Raising a lower bound one three-body moment at a time: one C–N σ bond and one N–H σ bond of the molecule CH₆N₂S (SMILES NNCS) with its N2–C bond stretched to 1.65 Å, in a state of higher spin

The molecule CH₆N₂S (SMILES NNCS, with its heavy atoms numbered from the left), with its N2–C bond stretched from 1.41 to 1.65 Å. Bond lengths in Å: N2–H7 1.02. We keep 4 electrons in 5 localized RHF/cc-pVDZ orbitals, and freeze the other 38. Filled in the mean field: 1 = σ(N2–H7), 2 = σ(N2–C). Empty: 3 = σ*(N2–C), 4 = σ*(N2–H7), 5 = outer π(N2–H7). Outer orbitals lie beyond the valence shells.

Let a_p and b_p remove an up and a down electron from orbital p, and E_pq = a_p†a_q + b_p†b_q. Then H = Σ h_pq E_pq + ½ Σ (pq|rs) (E_pq E_rs − δ_qr E_ps) is defined by these rounded integrals, with h_pq = h_qp and (pq|rs) = (qp|rs) = (rs|pq). Any others are set to zero. That can drop small repulsion integrals, apart from their mean field, which we add to h. With that and the rounding, this H is only a model of the active space. Energies are in millihartree.
h11 = −2506, h22 = −2261, h33 = −1498, h44 = −1431, h55 = −699, h12 = −195, h13 = −52, h14 = −256, h15 = 43, h23 = −289, h24 = −33, h25 = −177, h34 = −37, h35 = −83, h45 = −24
(11|11) = 785, (11|22) = 454, (11|33) = 440, (11|44) = 682, (11|55) = 550, (22|22) = 676, (22|33) = 613, (22|44) = 424, (22|55) = 494, (33|33) = 611, (33|44) = 413, (33|55) = 460, (44|44) = 661, (44|55) = 507, (55|55) = 513
(12|12) = 23, (13|13) = 23, (14|14) = 166, (15|15) = 47, (23|23) = 169, (24|24) = 19, (25|25) = 66, (34|34) = 19, (35|35) = 58, (45|45) = 26
(11|12) = 12, (11|13) = −3, (11|14) = 62, (11|15) = −16, (11|23) = 132, (11|24) = 30, (11|25) = 22, (11|35) = 34, (11|45) = 20, (22|12) = 37, (22|13) = 34, (22|14) = 103, (22|15) = −6, (22|23) = 47, (22|24) = −8, (22|25) = 119, (22|34) = −2, (22|35) = 80, (22|45) = 29, (33|12) = 25, (33|13) = 25, (33|14) = 107, (33|23) = 22, (33|24) = −11, (33|25) = 108, (33|34) = −7, (33|35) = 64, (33|45) = 27, (44|12) = 2, (44|13) = −7, (44|14) = 20, (44|15) = 2, (44|23) = 123, (44|24) = 22, (44|25) = 27, (44|34) = −7, (44|35) = 39, (44|45) = 8, (55|12) = 23, (55|13) = 12, (55|14) = 48, (55|15) = −7, (55|23) = 112, (55|24) = 11, (55|25) = 55, (55|34) = −2, (55|35) = 58, (55|45) = 19
(12|13) = 21, (12|14) = 18, (12|15) = −14, (12|23) = 13, (12|24) = 12, (12|25) = 14, (12|34) = 14, (12|35) = 17, (12|45) = 10, (13|14) = 7, (13|15) = −13, (13|24) = 12, (13|25) = 16, (13|34) = 17, (13|35) = 14, (13|45) = 8, (14|15) = 10, (14|23) = 57, (14|24) = −14, (14|25) = 40, (14|34) = −12, (14|35) = 39, (14|45) = 25, (15|23) = 15, (15|24) = −3, (15|25) = 6, (15|34) = −5, (15|35) = 3, (15|45) = −15, (23|24) = 2, (23|25) = 36, (23|34) = −11, (23|35) = 69, (23|45) = 10, (24|25) = −3, (24|34) = 17, (24|45) = −2, (25|35) = 50, (25|45) = 9, (35|45) = 10

Here we take a higher spin than the mean field has, and keep the same orbitals and geometry.

E₀ is the lowest energy of this finite-basis H for N↑ = 3 up and N↓ = 1 down electrons. Write u_p = a_p†a_p and d_p = b_p†b_p for the occupations. ⟨H⟩ is linear in the moments, the expectation values of normal-ordered products, which make up the reduced density matrices (RDMs). As H is real, we can take the state to be real, so that a product and its adjoint have the same moment. Minimizing ⟨H⟩ over all values of the moments that meet a chosen set of necessary conditions is a semidefinite program, and gives a lower bound (the variational 2-RDM method, or bootstrap).

The N-representability conditions that we impose are:
- Sum rules: ⟨(N↑ − 3)X⟩ = ⟨(N↓ − 1)X⟩ = 0, where X is 1, a_p†a_q or b_p†b_q.
- Products of occupations have the moments of some probability distribution over determinants. Any other moment has the box bounds ±0.5.
- The square O†O has ⟨O†O⟩ ≥ 0 for every real combination O of the operators in a chosen basis, so that their moment matrix ⟨A†B⟩ is positive semidefinite. It has a block for each way of changing N↑ and N↓: a†a (with b†b and 1), a†b, b†a, aa, ba, bb, a†a†, a†b†, b†b†, a, b, a† and b†. Complete blocks give the P (pair), Q (hole pair) and G (particle–hole) conditions.

This H is small enough to diagonalize, so we do that first. To make a trial state, we take the main kets of the exact lowest state, and optimize and round their amplitudes. This trial state, which we don't normalize, gives an upper bound. In its kets, pq creates the singlet pair a_p†b_q† + a_q†b_p†, pp creates a_p†b_p†, and a lone p creates a_p†.
ψ = 500|11 2 3⟩ − 179|22 1 3⟩ + 66|11 2 4⟩ − 41|22 1 4⟩ − 40|44 2 3⟩ − 30|11 2 5⟩ + 28|22 1 5⟩ − 20|11 3 5⟩ + 16|33 1 2⟩ − 12|35 1 2⟩ − 10|14 2 5⟩ − 9|22 3 4⟩ + 7|14 3 5⟩ − 7|33 1 5⟩ + 7|33 2 4⟩ − 7|55 2 3⟩ + 6|44 1 2⟩ − 6|44 1 3⟩ + 5|55 1 3⟩ + 4|12 3 5⟩ + 4|22 3 5⟩ + 4|22 4 5⟩ − 4|34 1 2⟩ + 3|11 3 4⟩ − 3|25 3 4⟩ − 3|55 1 2⟩ − 2|33 2 5⟩ + 2|44 3 5⟩ − 2|55 2 4⟩ + |35 1 4⟩
Its energy is U ≈ −5874.322, and its correlation energy, counted from the determinant of its most occupied natural orbitals, is 21. The orbitals hold 1.87, 1.12, 0.97, 0.03 and 0.01 electrons. By the gap we mean U minus the lower bound, and by a gain or loss a rise or fall of the lower bound.

Let T be a product that moves one or two electrons, and let Π project on a pattern of occupations of some spin orbitals that T leaves alone, its spectators. The Cauchy–Schwarz inequality gives |⟨ΠT⟩| ≤ √(⟨ΠT†T⟩⟨ΠTT†⟩), which is the condition from a 2×2 moment matrix. For T = a1†a2, say, T†T = u2(1 − u1) and TT† = u1(1 − u2). So the right side has the probabilities of the determinants that ΠT acts on and leads to, and our distribution gives both. With one spectator for a T that moves two electrons, or two for a T that moves one, the left sides for all the patterns share a single new three-body moment z: the average of T times the spectators' occupations. Each confines z to an interval, and if the intervals don't meet, the minimizer is ruled out.

We start with these operators in the basis:
Complete blocks: aa, ba, bb, a†a†, a†b†, b†b†
The bound is then −5887.70.

At each step we add one three-body moment with its inequalities. A candidate's conflict is the highest lower end of its intervals minus the lowest upper end, which is never positive in a true state. We work it out for every new moment whose patterns can all occur. Where it is positive, we shortlist the moments with the largest conflicts, the best by a cheap score that uses ψ, and a few at random. We try each candidate by solving again, and keep the best. Those that we show or work through are picked afterwards: the winner, and a random sample of the others. Choices are made before rounding, and ties or very near ties are broken arbitrarily. Gains, losses and computed bounds follow from the rounded gaps, so a very small gain or loss shows as zero. Moments, matrix entries, weights and other diagnostics are each rounded from unrounded values, so they can disagree in the last digits, or show as zero when small. Numbers are computed in floating point unless they are called proved. Proved bounds are rounded outwards, and the windows between them come from the printed numbers, as do percentages. By the minimizer we mean the optimal moments, taken near their analytic centre if they aren't unique.

Step 1. The gap is 13.38. We try 15 candidates, and show 8.
The off-diagonal moments that lower the minimizer's energy most, relative to ψ, are ⟨a1†a3†a5a4⟩ = −0.08 (−0.02 in ψ; coefficient 88 in ⟨H⟩, counting every term with this moment), ⟨a1†b1†b4a4⟩ = −0.082 (−0.068 in ψ; coefficient 332 in ⟨H⟩), ⟨a1†a2†a5a4⟩ = −0.048 (−0.014 in ψ; coefficient 86 in ⟨H⟩) and ⟨b1†b2⟩ = 0.324 (0.317 in ψ; coefficient −390 in ⟨H⟩).
The minimizer's likeliest determinants have these probabilities (and in ψ): u1u2u3d1 0.84 (0.85), u1u2u3d2 0.11 (0.11), u1u2u4d1 0.015 (0.015), u1u2u4d2 0.0080 (0.0057), u1u2u5d1 0.0052 (0.0031), u2u4u5d4 0.0032 (0.0000), u1u2u4d4 0.0029 (0.0001).
(a) Take T = a1†b1†b4a4 and z = ⟨u5T⟩. The minimizer has ⟨T⟩ = −0.082 (−0.068 in ψ; coefficient 332 in ⟨H⟩).
For u5 = 1, |z| ≤ √(0.0047 × 0.0052) = 0.005.
For u5 = 0, |⟨T⟩ − z| ≤ √(0.00027 × 0.84) = 0.015, so −0.097 ≤ z ≤ −0.067.
The conflict is 0.062, and adding z gains 3.53.
(b) Take T = a3†b4†b3a5 and z = ⟨u2T⟩. The minimizer has ⟨T⟩ = 0.00090 (0.0002 in ψ; coefficient 0 in ⟨H⟩).
For u2 = 1, |z| ≤ √(0.00071 × 0.000271) = 0.00044.
For u2 = 0, |⟨T⟩ − z| ≤ √(0 × 0.00011) = 0.00000, so 0.00090 ≤ z ≤ 0.00090.
The conflict is 0.00046, and adding z gains 0.02.
Other candidates:
T | spectators | conflict | gain
a2†a5 | u1, d1 | 0.036 | 0.40
a1†b1†b4a4 | u2 | 0.028 | 0.54
a1†b1†b4a4 | u3 | 0.039 | 1.83
a3†b1†b4a5 | u1 | 0.048 | 1.00
a3†b1†b4a5 | u4 | 0.048 | 1.16
b2†b5 | u4, u5 | 0.0071 | 0.23
We keep T = a1†b1†b4a4 with spectator u5.

Step 2. The gap is 9.85. We try 16 candidates, and show 9.
(a) Take T = a1†b1†b2a4 and z = ⟨u5T⟩. The minimizer has ⟨T⟩ = −0.042 (−0.015 in ψ; coefficient 36 in ⟨H⟩).
For u5 = 1, |z| ≤ √(0.00095 × 0.0050) = 0.002.
For u5 = 0, |⟨T⟩ − z| ≤ √(0 × 0.84) = 0.000, so −0.042 ≤ z ≤ −0.042.
The conflict is 0.040, and adding z gains 0.61.
(b) Take T = a2†b5†b3a5 and z = ⟨u4T⟩. The minimizer has ⟨T⟩ = 0.00051 (0.00029 in ψ; coefficient 100 in ⟨H⟩).
For u4 = 1, |z| ≤ √(0.00089 × 0) = 0.00000.
For u4 = 0, |⟨T⟩ − z| ≤ √(0.000083 × 0) = 0.00000, so 0.00051 ≤ z ≤ 0.00051.
The conflict is 0.00051, and adding z gains 0.05.
Other candidates:
T | spectators | conflict | gain
a1†a4 | u3, d2 | 0.014 | 0.25
a1†a4 | u5, d4 | 0.019 | 0.08
a2†a5 | u1, d1 | 0.038 | 0.42
a1†a2†a5a4 | d1 | 0.027 | 0.22
b1†b4 | u4, u5 | 0.011 | 0.03
b1†b5 | u3, u5 | 0.021 | 0.24
a3†b2†b5a4 | u1 | 0.0012 | 0.00
We keep T = a1†b1†b2a4 with spectator u5.

Step 3. The gap is 9.24. We try 16 candidates, and show 8.
Off the diagonal, the energy is lowered most by ⟨a1†a3†a5a4⟩ = −0.054 (−0.020 in ψ; coefficient 88 in ⟨H⟩), ⟨b1†b2⟩ = 0.325 (0.317 in ψ; coefficient −390 in ⟨H⟩), ⟨a1†a2†a5a4⟩ = −0.041 (−0.014 in ψ; coefficient 86 in ⟨H⟩) and ⟨a1†a4⟩ = 0.000 (−0.004 in ψ; coefficient −512 in ⟨H⟩).
(a) Take T = a2†a5 and z = ⟨u3d1T⟩. The minimizer has ⟨T⟩ = 0.029 (0.0320 in ψ; coefficient −354 in ⟨H⟩), ⟨u3T⟩ = 0.028 (0.032 in ψ; coefficient 78 in ⟨H⟩) and ⟨d1T⟩ = 0.038 (0.034 in ψ; coefficient 44 in ⟨H⟩).
For u3 = 1 and d1 = 1, |z| ≤ √(0.0000073 × 0.84) = 0.002.
For u3 = 1 and d1 = 0, |⟨u3T⟩ − z| ≤ √(0.0026 × 0.119) = 0.018, so 0.010 ≤ z ≤ 0.046.
For u3 = 0 and d1 = 1, |⟨d1T⟩ − z| ≤ √(0 × 0.014) = 0.000, so 0.038 ≤ z ≤ 0.038.
For u3 = 0 and d1 = 0, |⟨T⟩ − ⟨u3T⟩ − ⟨d1T⟩ + z| ≤ √(0.000015 × 0.011) = 0.000, so 0.037 ≤ z ≤ 0.037.
The conflict is 0.036, and adding z gains 0.31.
(b) Take T = a3†a5 and z = ⟨u1d5T⟩. The minimizer has ⟨T⟩ = −0.07688 (−0.069 in ψ; coefficient −166 in ⟨H⟩), ⟨u1T⟩ = −0.07702 (−0.069 in ψ; coefficient 94 in ⟨H⟩) and ⟨d5T⟩ = 0.00027 (0.00010 in ψ; coefficient 116 in ⟨H⟩).
For u1 = 1 and d5 = 1, |z| ≤ √(0.00027 × 0) = 0.00000.
For u1 = 1 and d5 = 0, |⟨u1T⟩ − z| ≤ √(0.008437 × 0.9546) = 0.08974, so −0.16676 ≤ z ≤ 0.01272.
For u1 = 0 and d5 = 1, |⟨d5T⟩ − z| ≤ √(0.00024 × 0) = 0.00000, so 0.00027 ≤ z ≤ 0.00027.
For u1 = 0 and d5 = 0, |⟨T⟩ − ⟨u1T⟩ − ⟨d5T⟩ + z| ≤ √(0.002817 × 0.00604) = 0.00412, so −0.00399 ≤ z ≤ 0.00425.
The conflict is 0.00027, and adding z gains 0.02.
Other candidates:
T | spectators | conflict | gain
a2†a5 | u4, d1 | 0.036 | 0.40
a2†a5 | u4, d2 | 0.015 | 0.20
b1†b4 | u4, u5 | 0.013 | 0.04
a1†b1†b3a4 | u5 | 0.034 | 0.58
a1†b1†b5a5 | u4 | 0.023 | 0.37
a2†b1†b4a5 | u1 | 0.014 | 0.01
We keep T = a1†b1†b3a4 with spectator u5.

Step 4. The gap is 8.66. We try 16 candidates, and show 9.
The minimizer's likeliest determinants have these probabilities (and in ψ): u1u2u3d1 0.84 (0.85), u1u2u3d2 0.11 (0.11), u1u2u4d1 0.014 (0.015), u1u2u4d2 0.012 (0.0057), u2u3u4d4 0.0057 (0.0055), u1u2u5d2 0.0037 (0.0027), u1u2u5d1 0.0034 (0.0031).
(a) Take T = a1†b1†b5a4 and z = ⟨u5T⟩. The minimizer has ⟨T⟩ = −0.026 (−0.005 in ψ; coefficient 20 in ⟨H⟩).
For u5 = 1, |z| ≤ √(0.00086 × 0.0034) = 0.002.
For u5 = 0, |⟨T⟩ − z| ≤ √(0 × 0.84) = 0.000, so −0.026 ≤ z ≤ −0.026.
The conflict is 0.024, and adding z gains 0.45.
(b) Take T = b2†b5 and z = ⟨u1u5T⟩. The minimizer has ⟨T⟩ = −0.0075 (−0.0070 in ψ; coefficient −354 in ⟨H⟩), ⟨u1T⟩ = −0.0079 (−0.0070 in ψ; coefficient 44 in ⟨H⟩) and ⟨u5T⟩ = 0.0008 (0.0002 in ψ; coefficient 110 in ⟨H⟩).
For u1 = 1 and u5 = 1, |z| ≤ √(0.00052 × 0.0040) = 0.0014.
For u1 = 1 and u5 = 0, |⟨u1T⟩ − z| ≤ √(0 × 0.12) = 0.0000, so −0.0079 ≤ z ≤ −0.0079.
For u1 = 0 and u5 = 1, |⟨u5T⟩ − z| ≤ √(0.00086 × 0.000059) = 0.0002, so 0.0006 ≤ z ≤ 0.0010.
For u1 = 0 and u5 = 0, |⟨T⟩ − ⟨u1T⟩ − ⟨u5T⟩ + z| ≤ √(0 × 0.00032) = 0.0000, so 0.0004 ≤ z ≤ 0.0004.
The conflict is 0.0085, and adding z gains 0.14.
Other candidates:
T | spectators | conflict | gain
a2†a5 | u1, d1 | 0.036 | 0.39
a2†a5 | u3, d1 | 0.025 | 0.31
b1†b3 | u4, u5 | 0.033 | 0.40
b1†b4 | u1, u5 | 0.015 | 0.05
b1†b4 | u3, u4 | 0.015 | 0.00
a1†b1†b5a5 | u4 | 0.025 | 0.41
a1†b3†b5a5 | u4 | 0.00037 | 0.04
We keep T = a1†b1†b5a4 with spectator u5.

Step 5. The gap is 8.21. We try 15 candidates, and show 7.
Off the diagonal, the energy is lowered most by ⟨a1†a4⟩ = 0.003 (−0.004 in ψ; coefficient −512 in ⟨H⟩), ⟨a1†a3†a5a4⟩ = −0.051 (−0.020 in ψ; coefficient 88 in ⟨H⟩), ⟨u3b1†b4⟩ = −0.018 (−0.007 in ψ; coefficient 214 in ⟨H⟩) and ⟨a1†a2†a5a4⟩ = −0.038 (−0.014 in ψ; coefficient 86 in ⟨H⟩).
(a) Take T = a2†a5 and z = ⟨u4d1T⟩. The minimizer has ⟨T⟩ = 0.031 (0.0320 in ψ; coefficient −354 in ⟨H⟩), ⟨u4T⟩ = 0.001 (0.00038 in ψ; coefficient 58 in ⟨H⟩) and ⟨d1T⟩ = 0.038 (0.034 in ψ; coefficient 44 in ⟨H⟩).
For u4 = 1 and d1 = 1, |z| ≤ √(0.00024 × 0.014) = 0.002.
For u4 = 1 and d1 = 0, |⟨u4T⟩ − z| ≤ √(0.0013 × 0.018) = 0.005, so −0.004 ≤ z ≤ 0.006.
For u4 = 0 and d1 = 1, |⟨d1T⟩ − z| ≤ √(0 × 0.84) = 0.000, so 0.038 ≤ z ≤ 0.038.
For u4 = 0 and d1 = 0, |⟨T⟩ − ⟨u4T⟩ − ⟨d1T⟩ + z| ≤ √(0.00099 × 0.11) = 0.010, so −0.002 ≤ z ≤ 0.018.
The conflict is 0.036, and adding z gains 0.43.
(b) Take T = b1†b5 and z = ⟨u4u5T⟩. The minimizer has ⟨T⟩ = −0.024 (−0.0207 in ψ; coefficient 86 in ⟨H⟩), ⟨u4T⟩ = 0.001 (−0.0001 in ψ; coefficient 4 in ⟨H⟩) and ⟨u5T⟩ = 0.000 (−0.00020 in ψ; coefficient −14 in ⟨H⟩).
For u4 = 1 and u5 = 1, |z| ≤ √(0.00036 × 0.0025) = 0.001.
For u4 = 1 and u5 = 0, |⟨u4T⟩ − z| ≤ √(0.00019 × 0.014) = 0.002, so −0.001 ≤ z ≤ 0.003.
For u4 = 0 and u5 = 1, |⟨u5T⟩ − z| ≤ √(0.00075 × 0.0033) = 0.002, so −0.002 ≤ z ≤ 0.002.
For u4 = 0 and u5 = 0, |⟨T⟩ − ⟨u4T⟩ − ⟨u5T⟩ + z| ≤ √(0 × 0.84) = 0.000, so 0.025 ≤ z ≤ 0.025.
The conflict is 0.024, and adding z gains 0.51.
Other candidates:
T | spectators | conflict | gain
a2†a5 | u3, d1 | 0.024 | 0.31
b1†b4 | u3, u4 | 0.017 | 0.02
b1†b5 | u1, u5 | 0.023 | 0.44
b2†b3 | u4, u5 | 0.012 | 0.48
a2†b3†b1a3 | u5 | 0.00045 | 0.01
We keep T = b1†b5 with spectators u4 and u5.

Step 6. The gap is 7.70. We try 15 candidates, and show 10.
(a) Take T = b1†b3 and z = ⟨u4u5T⟩. The minimizer has ⟨T⟩ = 0.031 (0.027 in ψ; coefficient −104 in ⟨H⟩), ⟨u4T⟩ = −0.003 (−0.0009 in ψ; coefficient −14 in ⟨H⟩) and ⟨u5T⟩ = 0.001 (0.00078 in ψ; coefficient 24 in ⟨H⟩).
For u4 = 1 and u5 = 1, |z| ≤ √(0.00042 × 0.0022) = 0.001.
For u4 = 1 and u5 = 0, |⟨u4T⟩ − z| ≤ √(0.00088 × 0.014) = 0.004, so −0.007 ≤ z ≤ 0.001.
For u4 = 0 and u5 = 1, |⟨u5T⟩ − z| ≤ √(0.0012 × 0.0036) = 0.002, so −0.001 ≤ z ≤ 0.003.
For u4 = 0 and u5 = 0, |⟨T⟩ − ⟨u4T⟩ − ⟨u5T⟩ + z| ≤ √(0 × 0.84) = 0.000, so −0.033 ≤ z ≤ −0.033.
The conflict is 0.032, and adding z gains 0.39.
(b) Take T = b2†b3 and z = ⟨u4u5T⟩. The minimizer has ⟨T⟩ = 0.0123 (0.0107 in ψ; coefficient −578 in ⟨H⟩), ⟨u4T⟩ = −0.0017 (−0.0003 in ψ; coefficient 246 in ⟨H⟩) and ⟨u5T⟩ = 0.0024 (0.0013 in ψ; coefficient 224 in ⟨H⟩).
For u4 = 1 and u5 = 1, |z| ≤ √(0.00042 × 0.00010) = 0.0002.
For u4 = 1 and u5 = 0, |⟨u4T⟩ − z| ≤ √(0.00088 × 0.0120) = 0.0032, so −0.0049 ≤ z ≤ 0.0015.
For u4 = 0 and u5 = 1, |⟨u5T⟩ − z| ≤ √(0.00120 × 0.0038) = 0.0021, so 0.0003 ≤ z ≤ 0.0045.
For u4 = 0 and u5 = 0, |⟨T⟩ − ⟨u4T⟩ − ⟨u5T⟩ + z| ≤ √(0 × 0.11) = 0.0000, so −0.0116 ≤ z ≤ −0.0116.
The conflict is 0.0119, and adding z gains 0.44.
Other candidates:
T | spectators | conflict | gain
a2†a5 | u1, d1 | 0.038 | 0.42
a2†a5 | u1, d2 | 0.012 | 0.22
a1†a2†a5a3 | d3 | 0.00033 | 0.01
b1†b4 | u1, u3 | 0.020 | 0.03
b1†b4 | u1, u5 | 0.018 | 0.07
b1†b4 | u4, u5 | 0.017 | 0.09
a1†b1†b5a5 | u2 | 0.021 | 0.09
a2†b1†b4a5 | u4 | 0.022 | 0.04
We keep T = b2†b3 with spectators u4 and u5.

Step 7. The gap is 7.26. We try 17 candidates, and show 10.
Off the diagonal, the energy is lowered most by ⟨a1†a4⟩ = 0.008 (−0.004 in ψ; coefficient −512 in ⟨H⟩), ⟨u3b1†b4⟩ = −0.021 (−0.007 in ψ; coefficient 214 in ⟨H⟩), ⟨a1†a3†a5a4⟩ = −0.049 (−0.020 in ψ; coefficient 88 in ⟨H⟩) and ⟨u2b1†b4⟩ = −0.016 (−0.004 in ψ; coefficient 206 in ⟨H⟩).
The minimizer's likeliest determinants have these probabilities (and in ψ): u1u2u3d1 0.84 (0.85), u1u2u3d2 0.11 (0.11), u1u2u4d1 0.014 (0.015), u1u2u4d2 0.012 (0.0057), u2u3u4d4 0.0058 (0.0055), u1u2u5d1 0.0038 (0.0031), u1u2u5d2 0.0037 (0.0027).
(a) Take T = a2†a5 and z = ⟨u4d3T⟩. The minimizer has ⟨T⟩ = 0.0306 (0.0320 in ψ; coefficient −354 in ⟨H⟩), ⟨u4T⟩ = 0.0009 (0.0004 in ψ; coefficient 58 in ⟨H⟩) and ⟨d3T⟩ = −0.0008 (−0.0004 in ψ; coefficient 216 in ⟨H⟩).
For u4 = 1 and d3 = 1, |z| ≤ √(0.00039 × 0.00021) = 0.0003.
For u4 = 1 and d3 = 0, |⟨u4T⟩ − z| ≤ √(0.00114 × 0.0321) = 0.0060, so −0.0051 ≤ z ≤ 0.0069.
For u4 = 0 and d3 = 1, |⟨d3T⟩ − z| ≤ √(0.00060 × 0.0010) = 0.0008, so −0.0016 ≤ z ≤ 0.0000.
For u4 = 0 and d3 = 0, |⟨T⟩ − ⟨u4T⟩ − ⟨d3T⟩ + z| ≤ √(0.000370 × 0.953) = 0.0188, so −0.0493 ≤ z ≤ −0.0117.
The conflict is 0.0114, and adding z gains 0.05.
(b) Take T = a2†b1†b4a5 and z = ⟨u1T⟩. The minimizer has ⟨T⟩ = −0.025 (−0.012 in ψ; coefficient 80 in ⟨H⟩).
For u1 = 1, |z| ≤ √(0.0000017 × 0.86) = 0.001.
For u1 = 0, |⟨T⟩ − z| ≤ √(0.00058 × 0) = 0.000, so −0.025 ≤ z ≤ −0.025.
The conflict is 0.024, and adding z gains 0.03.
Other candidates:
T | spectators | conflict | gain
a1†a4 | u5, d1 | 0.011 | 0.02
a2†a5 | u1, d1 | 0.037 | 0.32
a2†a5 | u1, d3 | 0.012 | 0.04
a2†a5 | u3, d1 | 0.033 | 0.21
a2†a5 | u4, d1 | 0.036 | 0.30
b1†b4 | u1, u5 | 0.018 | 0.07
b1†b4 | u3, u4 | 0.019 | 0.01
b1†b4 | u4, u5 | 0.018 | 0.09
We keep T = a2†a5 with spectators u1 and d1.

Step 8. The gap is 6.94. We try 15 candidates, and show 8.
(a) Take T = a1†a2†a5a4 and z = ⟨d1T⟩. The minimizer has ⟨T⟩ = −0.036 (−0.014 in ψ; coefficient 86 in ⟨H⟩).
For d1 = 1, |z| ≤ √(0 × 0.85) = 0.000.
For d1 = 0, |⟨T⟩ − z| ≤ √(0.0014 × 0.108) = 0.012, so −0.048 ≤ z ≤ −0.024.
The conflict is 0.024, and adding z gains 0.42.
(b) Take T = b1†b4 and z = ⟨u1u5T⟩. The minimizer has ⟨T⟩ = −0.020 (−0.005 in ψ; coefficient −512 in ⟨H⟩), ⟨u1T⟩ = −0.019 (−0.005 in ψ; coefficient 124 in ⟨H⟩) and ⟨u5T⟩ = 0.001 (0.00059 in ψ; coefficient 96 in ⟨H⟩).
For u1 = 1 and u5 = 1, |z| ≤ √(0.00060 × 0.0038) = 0.002.
For u1 = 1 and u5 = 0, |⟨u1T⟩ − z| ≤ √(0 × 0.86) = 0.000, so −0.019 ≤ z ≤ −0.019.
For u1 = 0 and u5 = 1, |⟨u5T⟩ − z| ≤ √(0.00094 × 0.0017) = 0.001, so 0.000 ≤ z ≤ 0.002.
For u1 = 0 and u5 = 0, |⟨T⟩ − ⟨u1T⟩ − ⟨u5T⟩ + z| ≤ √(0.0059 × 0) = 0.000, so 0.002 ≤ z ≤ 0.002.
The conflict is 0.021, and adding z gains 0.11.
Other candidates:
T | spectators | conflict | gain
a1†a3 | u2, d1 | 0.0022 | 0.03
a1†a4 | u5, d1 | 0.014 | 0.04
b1†b4 | u4, u5 | 0.020 | 0.12
a1†b1†b5a5 | u2 | 0.021 | 0.08
a2†b1†b4a5 | u3 | 0.023 | 0.08
a3†b5†b4a4 | u1 | 0.00059 | 0.03
We keep T = a1†a2†a5a4 with spectator d1.

Step 9. The gap is 6.52. We try 15 candidates, and show 8.
(a) Take T = b1†b4 and z = ⟨u1u5T⟩. The minimizer has ⟨T⟩ = −0.021 (−0.005 in ψ; coefficient −512 in ⟨H⟩), ⟨u1T⟩ = −0.019 (−0.005 in ψ; coefficient 124 in ⟨H⟩) and ⟨u5T⟩ = 0.001 (0.00059 in ψ; coefficient 96 in ⟨H⟩).
For u1 = 1 and u5 = 1, |z| ≤ √(0.00070 × 0.0035) = 0.002.
For u1 = 1 and u5 = 0, |⟨u1T⟩ − z| ≤ √(0 × 0.86) = 0.000, so −0.019 ≤ z ≤ −0.019.
For u1 = 0 and u5 = 1, |⟨u5T⟩ − z| ≤ √(0.00082 × 0.0020) = 0.001, so 0.000 ≤ z ≤ 0.002.
For u1 = 0 and u5 = 0, |⟨T⟩ − ⟨u1T⟩ − ⟨u5T⟩ + z| ≤ √(0.0059 × 0.0000010) = 0.000, so 0.003 ≤ z ≤ 0.003.
The conflict is 0.022, and adding z gains 0.11.
(b) Take T = b1†b4 and z = ⟨u4u5T⟩. The minimizer has ⟨T⟩ = −0.021 (−0.005 in ψ; coefficient −512 in ⟨H⟩), ⟨u4T⟩ = 0.000 (0.0013 in ψ; coefficient 40 in ⟨H⟩) and ⟨u5T⟩ = 0.001 (0.00059 in ψ; coefficient 96 in ⟨H⟩).
For u4 = 1 and u5 = 1, |z| ≤ √(0.00082 × 0.0019) = 0.001.
For u4 = 1 and u5 = 0, |⟨u4T⟩ − z| ≤ √(0.0059 × 0.014) = 0.009, so −0.009 ≤ z ≤ 0.009.
For u4 = 0 and u5 = 1, |⟨u5T⟩ − z| ≤ √(0.00070 × 0.0035) = 0.002, so −0.001 ≤ z ≤ 0.003.
For u4 = 0 and u5 = 0, |⟨T⟩ − ⟨u4T⟩ − ⟨u5T⟩ + z| ≤ √(0 × 0.85) = 0.000, so 0.022 ≤ z ≤ 0.022.
The conflict is 0.021, and adding z gains 0.13.
Other candidates:
T | spectators | conflict | gain
a1†a3 | u5, d4 | 0.00083 | 0.02
a3†a5 | u4, d1 | 0.016 | 0.34
b1†b4 | u1, u3 | 0.022 | 0.11
a2†b1†b3a5 | u4 | 0.017 | 0.03
a2†b1†b4a5 | u3 | 0.022 | 0.15
a2†b1†b4a5 | u4 | 0.022 | 0.16
We keep T = a3†a5 with spectators u4 and d1.

Step 10. The gap is 6.18. We try 15 candidates, and show 9.
The minimizer's likeliest determinants have these probabilities (and in ψ): u1u2u3d1 0.84 (0.85), u1u2u3d2 0.11 (0.11), u1u2u4d1 0.015 (0.015), u1u2u4d2 0.011 (0.0057), u2u3u4d4 0.0060 (0.0055), u1u2u5d1 0.0038 (0.0031), u1u2u5d2 0.0032 (0.0027).
(a) Take T = a1†a3†a5a4 and z = ⟨d1T⟩. The minimizer has ⟨T⟩ = −0.047 (−0.020 in ψ; coefficient 88 in ⟨H⟩).
For d1 = 1, |z| ≤ √(0 × 0.84) = 0.000.
For d1 = 0, |⟨T⟩ − z| ≤ √(0.0023 × 0.109) = 0.016, so −0.063 ≤ z ≤ −0.031.
The conflict is 0.031, and adding z gains 0.81.
(b) Take T = a2†b1†b4a5 and z = ⟨u3T⟩. The minimizer has ⟨T⟩ = −0.021 (−0.012 in ψ; coefficient 80 in ⟨H⟩).
For u3 = 1, |z| ≤ √(0 × 0.84) = 0.000.
For u3 = 0, |⟨T⟩ − z| ≤ √(0 × 0.015) = 0.000, so −0.021 ≤ z ≤ −0.021.
The conflict is 0.021, and adding z gains 0.10.
Other candidates:
T | spectators | conflict | gain
a1†a4 | u2, d1 | 0.010 | 0.03
a1†a4 | u5, d1 | 0.0077 | 0.02
a2†a4 | u5, d4 | 0.00063 | 0.02
a1†a3†a5a4 | d4 | 0.013 | 0.27
b1†b4 | u1, u5 | 0.016 | 0.07
b1†b4 | u3, u4 | 0.017 | 0.05
a2†b1†b4a5 | u4 | 0.021 | 0.10
We keep T = a1†a3†a5a4 with spectator d1.

Step 11. The gap is 5.37. We try 15 candidates, and show 9.
Take T = b1†b4 and z = ⟨u4u5T⟩. The minimizer has ⟨T⟩ = −0.0179 (−0.005 in ψ; coefficient −512 in ⟨H⟩), ⟨u4T⟩ = 0.0006 (0.0013 in ψ; coefficient 40 in ⟨H⟩) and ⟨u5T⟩ = 0.0008 (0.00059 in ψ; coefficient 96 in ⟨H⟩).
For u4 = 1 and u5 = 1, |z| ≤ √(0.00069 × 0.0014) = 0.0010.
For u4 = 1 and u5 = 0, |⟨u4T⟩ − z| ≤ √(0.00606 × 0.0142) = 0.0093, so −0.0087 ≤ z ≤ 0.0099.
For u4 = 0 and u5 = 1, |⟨u5T⟩ − z| ≤ √(0.00062 × 0.0050) = 0.0018, so −0.0010 ≤ z ≤ 0.0026.
For u4 = 0 and u5 = 0, |⟨T⟩ − ⟨u4T⟩ − ⟨u5T⟩ + z| ≤ √(0 × 0.84) = 0.0000, so 0.0193 ≤ z ≤ 0.0193.
The conflict is 0.0183, and adding z gains 0.11.
Other candidates:
T | spectators | conflict | gain
a1†a4 | u5, d1 | 0.0061 | 0.01
b1†b4 | u1, u3 | 0.019 | 0.06
b1†b4 | u1, u5 | 0.018 | 0.08
b1†b4 | u3, u4 | 0.019 | 0.06
a2†b1†b4a5 | u3 | 0.021 | 0.08
a2†b1†b4a5 | u4 | 0.021 | 0.10
b3†b5 | u2, u4 | 0.00036 | 0.02
a1†b5†b3a2 | u4 | 0.00025 | 0.00
We keep T = b1†b4 with spectators u4 and u5.

Step 12. The gap is 5.26. We try 15 candidates, and show 8.
(a) Take T = a2†b1†b4a5 and z = ⟨u4T⟩. The minimizer has ⟨T⟩ = −0.020 (−0.012 in ψ; coefficient 80 in ⟨H⟩).
For u4 = 1, |z| ≤ √(0 × 0.014) = 0.000.
For u4 = 0, |⟨T⟩ − z| ≤ √(0 × 0.84) = 0.000, so −0.020 ≤ z ≤ −0.020.
The conflict is 0.020, and adding z gains 0.10.
(b) Take T = a3†b1†b4a4 and z = ⟨u5T⟩. The minimizer has ⟨T⟩ = 0.0152 (0.010 in ψ; coefficient −24 in ⟨H⟩).
For u5 = 1, |z| ≤ √(0.00080 × 0.0015) = 0.0011.
For u5 = 0, |⟨T⟩ − z| ≤ √(0 × 0.84) = 0.0000, so 0.0152 ≤ z ≤ 0.0152.
The conflict is 0.0141, and adding z gains 0.07.
Other candidates:
T | spectators | conflict | gain
a1†b1†b5a5 | u4 | 0.0091 | 0.07
a2†b1†b2a5 | u1 | 0.013 | 0.01
a2†b1†b4a4 | u1 | 0.015 | 0.04
a2†b1†b4a4 | u3 | 0.015 | 0.03
a2†b1†b4a4 | u5 | 0.015 | 0.10
a3†b1†b4a4 | u1 | 0.015 | 0.04
We keep T = a2†b1†b4a5 with spectator u4.

Step 13. The gap is 5.16. We try 15 candidates, and show 7.
Off the diagonal, the energy is lowered most by ⟨a1†a4⟩ = 0.003 (−0.004 in ψ; coefficient −512 in ⟨H⟩), ⟨b1†b2⟩ = 0.323 (0.317 in ψ; coefficient −390 in ⟨H⟩), ⟨a1†a3†a5a4⟩ = −0.037 (−0.020 in ψ; coefficient 88 in ⟨H⟩) and ⟨a1†b1†b4a4⟩ = −0.073 (−0.068 in ψ; coefficient 332 in ⟨H⟩).
The minimizer's likeliest determinants have these probabilities (and in ψ): u1u2u3d1 0.84 (0.85), u1u2u3d2 0.11 (0.11), u1u2u4d1 0.014 (0.015), u1u2u4d2 0.011 (0.0057), u2u3u4d4 0.0060 (0.0055), u1u2u5d1 0.0036 (0.0031), u1u2u5d2 0.0035 (0.0027).
Take T = a3†b1†b4a5 and z = ⟨u4T⟩. The minimizer has ⟨T⟩ = −0.025 (−0.017 in ψ; coefficient 78 in ⟨H⟩).
For u4 = 1, |z| ≤ √(0.00077 × 0.000012) = 0.000.
For u4 = 0, |⟨T⟩ − z| ≤ √(0 × 0.84) = 0.000, so −0.025 ≤ z ≤ −0.025.
The conflict is 0.025, and adding z gains 0.32.
Other candidates:
T | spectators | conflict | gain
a2†a5 | u1, d2 | 0.0051 | 0.02
a1†b1†b5a5 | u2 | 0.012 | 0.03
a2†b1†b2a5 | u1 | 0.014 | 0.02
a2†b1†b2a5 | u4 | 0.013 | 0.02
a2†b1†b3a5 | u4 | 0.016 | 0.06
a1†b2†b5a2 | u3 | 0.00056 | 0.00
We keep T = a3†b1†b4a5 with spectator u4.

Step 14. The gap is 4.84. We try 16 candidates, and show 7.
(a) Take T = a2†a5 and z = ⟨u1d2T⟩. The minimizer has ⟨T⟩ = 0.0302 (0.0320 in ψ; coefficient −354 in ⟨H⟩), ⟨u1T⟩ = 0.0311 (0.0316 in ψ; coefficient 72 in ⟨H⟩) and ⟨d2T⟩ = −0.0053 (−0.0024 in ψ; coefficient 238 in ⟨H⟩).
For u1 = 1 and d2 = 1, |z| ≤ √(0 × 0.12) = 0.0000.
For u1 = 1 and d2 = 0, |⟨u1T⟩ − z| ≤ √(0.001834 × 0.859) = 0.0397, so −0.0086 ≤ z ≤ 0.0708.
For u1 = 0 and d2 = 1, |⟨d2T⟩ − z| ≤ √(0 × 0.00049) = 0.0000, so −0.0053 ≤ z ≤ −0.0053.
For u1 = 0 and d2 = 0, |⟨T⟩ − ⟨u1T⟩ − ⟨d2T⟩ + z| ≤ √(0.00086 × 0.0065) = 0.0024, so −0.0068 ≤ z ≤ −0.0020.
The conflict is 0.0053, and adding z gains 0.03.
(b) Take T = a2†a5 and z = ⟨u3d2T⟩. The minimizer has ⟨T⟩ = 0.0302 (0.0320 in ψ; coefficient −354 in ⟨H⟩), ⟨u3T⟩ = 0.0293 (0.0320 in ψ; coefficient 78 in ⟨H⟩) and ⟨d2T⟩ = −0.0053 (−0.0024 in ψ; coefficient 238 in ⟨H⟩).
For u3 = 1 and d2 = 1, |z| ≤ √(0 × 0.11) = 0.0000.
For u3 = 1 and d2 = 0, |⟨u3T⟩ − z| ≤ √(0.002590 × 0.851) = 0.0469, so −0.0176 ≤ z ≤ 0.0762.
For u3 = 0 and d2 = 1, |⟨d2T⟩ − z| ≤ √(0 × 0.011) = 0.0000, so −0.0053 ≤ z ≤ −0.0053.
For u3 = 0 and d2 = 0, |⟨T⟩ − ⟨u3T⟩ − ⟨d2T⟩ + z| ≤ √(0.000105 × 0.014) = 0.0012, so −0.0074 ≤ z ≤ −0.0050.
The conflict is 0.0053, and adding z gains 0.02.
Other candidates:
T | spectators | conflict | gain
a1†a5 | u4, d5 | 0.0093 | 0.11
a1†b1†b5a5 | u4 | 0.0074 | 0.07
a2†b1†b2a5 | u4 | 0.014 | 0.03
a2†b1†b3a5 | u4 | 0.017 | 0.05
a1†b5†b3a2 | u5 | 0.00025 | 0.01
We keep T = a1†a5 with spectators u4 and d5.

Step 15. The gap is 4.73. We try 16 candidates, and show 10.
Off the diagonal, the energy is lowered most by ⟨a1†a4⟩ = 0.003 (−0.004 in ψ; coefficient −512 in ⟨H⟩), ⟨b1†b2⟩ = 0.323 (0.317 in ψ; coefficient −390 in ⟨H⟩), ⟨a1†b1†b4a4⟩ = −0.073 (−0.068 in ψ; coefficient 332 in ⟨H⟩) and ⟨a1†a3†a5a4⟩ = −0.036 (−0.020 in ψ; coefficient 88 in ⟨H⟩).
(a) Take T = a1†b1†b5a5 and z = ⟨u4T⟩. The minimizer has ⟨T⟩ = −0.0169 (−0.012 in ψ; coefficient 94 in ⟨H⟩).
For u4 = 1, |z| ≤ √(0.00037 × 0.0144) = 0.0023.
For u4 = 0, |⟨T⟩ − z| ≤ √(0.0000706 × 0.84) = 0.0077, so −0.0246 ≤ z ≤ −0.0092.
The conflict is 0.0069, and adding z gains 0.07.
(b) Take T = a3†b1†b3a4 and z = ⟨u5T⟩. The minimizer has ⟨T⟩ = −0.0108 (−0.007 in ψ; coefficient 34 in ⟨H⟩).
For u5 = 1, |z| ≤ √(0.00021 × 0.0014) = 0.0005.
For u5 = 0, |⟨T⟩ − z| ≤ √(0 × 0.84) = 0.0000, so −0.0108 ≤ z ≤ −0.0108.
The conflict is 0.0103, and adding z gains 0.02.
Other candidates:
T | spectators | conflict | gain
a1†a4 | u5, d1 | 0.0043 | 0.01
a2†a5 | u1, d2 | 0.0054 | 0.03
a2†a5 | u3, d2 | 0.0054 | 0.02
a2†a3†a5a4 | d3 | 0.0021 | 0.00
a2†b1†b2a5 | u4 | 0.014 | 0.03
a2†b1†b4a4 | u1 | 0.011 | 0.03
a2†b1†b4a4 | u5 | 0.010 | 0.02
a1†b3†b4a2 | u5 | 0.00031 | 0.00
We keep T = a1†b1†b5a5 with spectator u4.

With 15 three-body moments, the bound is −5878.98 and the gap is 4.66. We stop here to keep the program small. This is what each of the earlier moments is now worth:
T | spectators | gain when added | loss if removed now
a1†b1†b4a4 | u5 | 3.53 | 1.55
a1†b1†b2a4 | u5 | 0.61 | 0.79
a1†b1†b3a4 | u5 | 0.58 | 0.55
a1†b1†b5a4 | u5 | 0.45 | 0.42
b1†b5 | u4, u5 | 0.51 | 0.21
b2†b3 | u4, u5 | 0.44 | 0.28
a2†a5 | u1, d1 | 0.32 | 1.58
a1†a2†a5a4 | d1 | 0.42 | 0.66
a3†a5 | u4, d1 | 0.34 | 1.01
a1†a3†a5a4 | d1 | 0.81 | 0.64
b1†b4 | u4, u5 | 0.11 | 0.22
a2†b1†b4a5 | u4 | 0.10 | 0.39
a3†b1†b4a5 | u4 | 0.32 | 0.31
a1†a5 | u4, d5 | 0.11 | 0.11
For comparison, complete P, Q and G conditions with our distribution over determinants but none of these inequalities would leave a gap of 0.160. Adding the T1 and T2 conditions as well, ⟨O†O + OO†⟩ ≥ 0 for every cubic O, would leave 0.113.

The sum-of-squares certificate for the conditions that we chose, rounded to rational numbers and verified in exact arithmetic, proves E₀ ≥ −5878.98.

With the trial state, we have proved −5878.98 ≤ E₀ ≤ −5874.32, a window of 4.66, or 22% of ψ's correlation energy. Our earlier diagonalization gave E₀ ≈ −5874.43, so the lower bound is off by 4.55 and the upper by 0.11.